Positive kernels for the spin-½ chain with Heisenberg couplings 4/(r + 1)² and short-range Ising bonds

Each site n ∈ ℤ has a spin Sₙ of length ½ (ħ = 1), and

H = Σₙ Σᵣ J(r) Sₙ·Sₙ₊ᵣ + Σₙ [−0.5 SᶻₙSᶻₙ₊₁],

with J(r) = 4/(r + 1)² for every r ≥ 1. Bound the ground-state energy per site, e, with no cut-off on the range.

Bounds are rounded outwards (lower ones down, upper ones up), and each term of a lower bound, such as the self-energy, is rounded down. Gaps and percentages come from the printed numbers.

For a block of ℓ adjacent spins with total spin T, let Q(ℓ) = T² ≥ 0. Summed over positions, it holds each pair at distance r < ℓ with weight 2(ℓ − r), and each Sₙ² with weight ℓ. Since J = 1, 4/9, 1/4, 4/25, 1/9, 4/49, … is convex, the numbers a(ℓ) = [J(ℓ − 1) − 2J(ℓ) + J(ℓ + 1)]/2 are positive: a(4) = 37/1800, a(5) ≈ 0.00971, a(6) ≈ 0.00517, a(7) ≈ 0.00301, …. Per site, the sum of a(ℓ)Q(ℓ) over ℓ ≥ 4 is ½G(0) Sₙ² + Σᵣ G(r) Sₙ·Sₙ₊ᵣ, where G equals J for r ≥ 3 and continues inwards along a straight line, G(2) = 17/50, G(1) = 43/100 and G(0) = 13/25. G is called a positive kernel because this operator is nonnegative. Odd blocks have half-integer spin and Q ≥ 3/4, so it is even at least (3/4)[a(5) + a(7) + …] ≥ 0.0115.

Taking that operator out of H leaves J − G = 57/100 at r = 1 and 47/450 at r = 2, the short-range terms, and the self-energy −(13/50) Sₙ² = −39/200. Apart from that constant, this is the sum of the translates of

K = (57/200) (S₁·S₂ + S₂·S₃) + (47/450) S₁·S₃ − (1/4) (Sᶻ₁Sᶻ₂ + Sᶻ₂Sᶻ₃),

and so at least K's lowest level per site. The sectors of K begin at −0.1844 for total Sᶻ = ±½ (3 states) and 157/3600 ≈ 0.044 for ±3/2 (1). So e ≥ −0.1844 − 0.195 + 0.0115 = −0.3679.

A matrix-product state of bond dimension 24, with blocks of over 49 spins bounded piecewise by Cauchy–Schwarz, gives e ≤ −0.323. It has ⟨Q(4)⟩ = 0.77, ⟨Q(5)⟩ = 0.87, ⟨Q(6)⟩ = 0.85, ⟨Q(7)⟩ = 0.92 and ⟨Q(12)⟩ = 1.00. Its Σ a(ℓ)[⟨Q(ℓ)⟩ − min Q(ℓ)] over 4 ≤ ℓ ≤ 49 is 0.0263, which is 59% of the gap from −0.323 down to −0.3679.

Using only blocks with ℓ ≥ 6 gives G(0), …, G(4) ≈ 0.2585, 0.2290, 0.1995, 0.1701, 0.1406, so J − G ≈ 0.7710, 0.2449, 0.0799, 0.0194. Sharing each remaining term unevenly among its copies on five spins gives

K = 0.1 S₁·S₂ + 0.2855 S₂·S₃ + 0.2855 S₃·S₄ + 0.1 S₄·S₅ + 0.2449 S₂·S₄ + 0.03995 S₁·S₄ + 0.03995 S₂·S₅ + 0.0194 S₁·S₅ − 0.1 Sᶻ₁Sᶻ₂ − 0.15 Sᶻ₂Sᶻ₃ − 0.15 Sᶻ₃Sᶻ₄ − 0.1 Sᶻ₄Sᶻ₅.

The sectors of K begin at −0.25263 for total Sᶻ = ±½, −0.182 for ±3/2 and 0.1538 for ±5/2. So e ≥ −0.2527 − 0.0970 (self-energy) + 0.0042 (odd blocks) − 0.0001 (rounding of the couplings) = −0.3456.

Below, couplings that fit in a cluster are bounded by minimizing over density matrices with equal left and right marginals. The longer ones are each set to their least value, −0.75 J(r), or absorbed in a kernel that equals J at those distances. It is the straight line, or an optimized one that may hold any squares of weighted sums of 25 adjacent spins and reweight the odd blocks. A gap is the distance to −0.323 as a fraction of |e| ≈ 0.323.

spins | ΣJ beyond the cluster | bond by bond | gap | straight line | gap | optimized | gap | its time
3 | 1.1 | −1.185 | 267% | −0.3678 | 14% | −0.364 | 13% | 0.1 s
4 | 0.89 | −1.099 | 240% | −0.366 | 13% | −0.363 | 12% | 0.1 s
5 | 0.73 | −0.872 | 170% | −0.3453 | 6.9% | −0.344 | 6.5% | 0.1 s
6 | 0.61 | −0.839 | 160% | −0.345 | 6.8% | −0.343 | 6.2% | 0.2 s
7 | 0.53 | −0.728 | 125% | −0.337 | 4.3% | −0.336 | 4.0% | 0.3 s
8 | 0.47 | −0.709 | 120% | −0.337 | 4.3% | −0.336 | 4.0% | 3 s

Altogether −0.336 ≤ e ≤ −0.323. The lower bound comes from the table's optimized entry for eight spins, by a separate certificate that is not printed. On eight spins the optimized kernel leaves a gap of 0.013, 30 times smaller than the 0.386 from bounding far bonds one by one. The kernels there, and the uncertified means of Sₙ·Sₙ₊ᵣ, are:

r | J | straight-line G | optimized G | mean with the optimized G | in the trial state
0 | – | 0.124 | 0.123 | – | –
1 | 1.0 | 0.115 | 0.116 | −0.449 | −0.431
2 | 0.44 | 0.106 | 0.110 | 0.176 | 0.144
3 | 0.25 | 0.096 | 0.101 | −0.162 | −0.110
4 | 0.16 | 0.087 | 0.092 | 0.132 | 0.072
5 | 0.11 | 0.078 | 0.082 | −0.162 | −0.060
6 | 0.082 | 0.068 | 0.071 | 0.176 | 0.045
7 | 0.063 | 0.059 | 0.061 | −0.449 | −0.039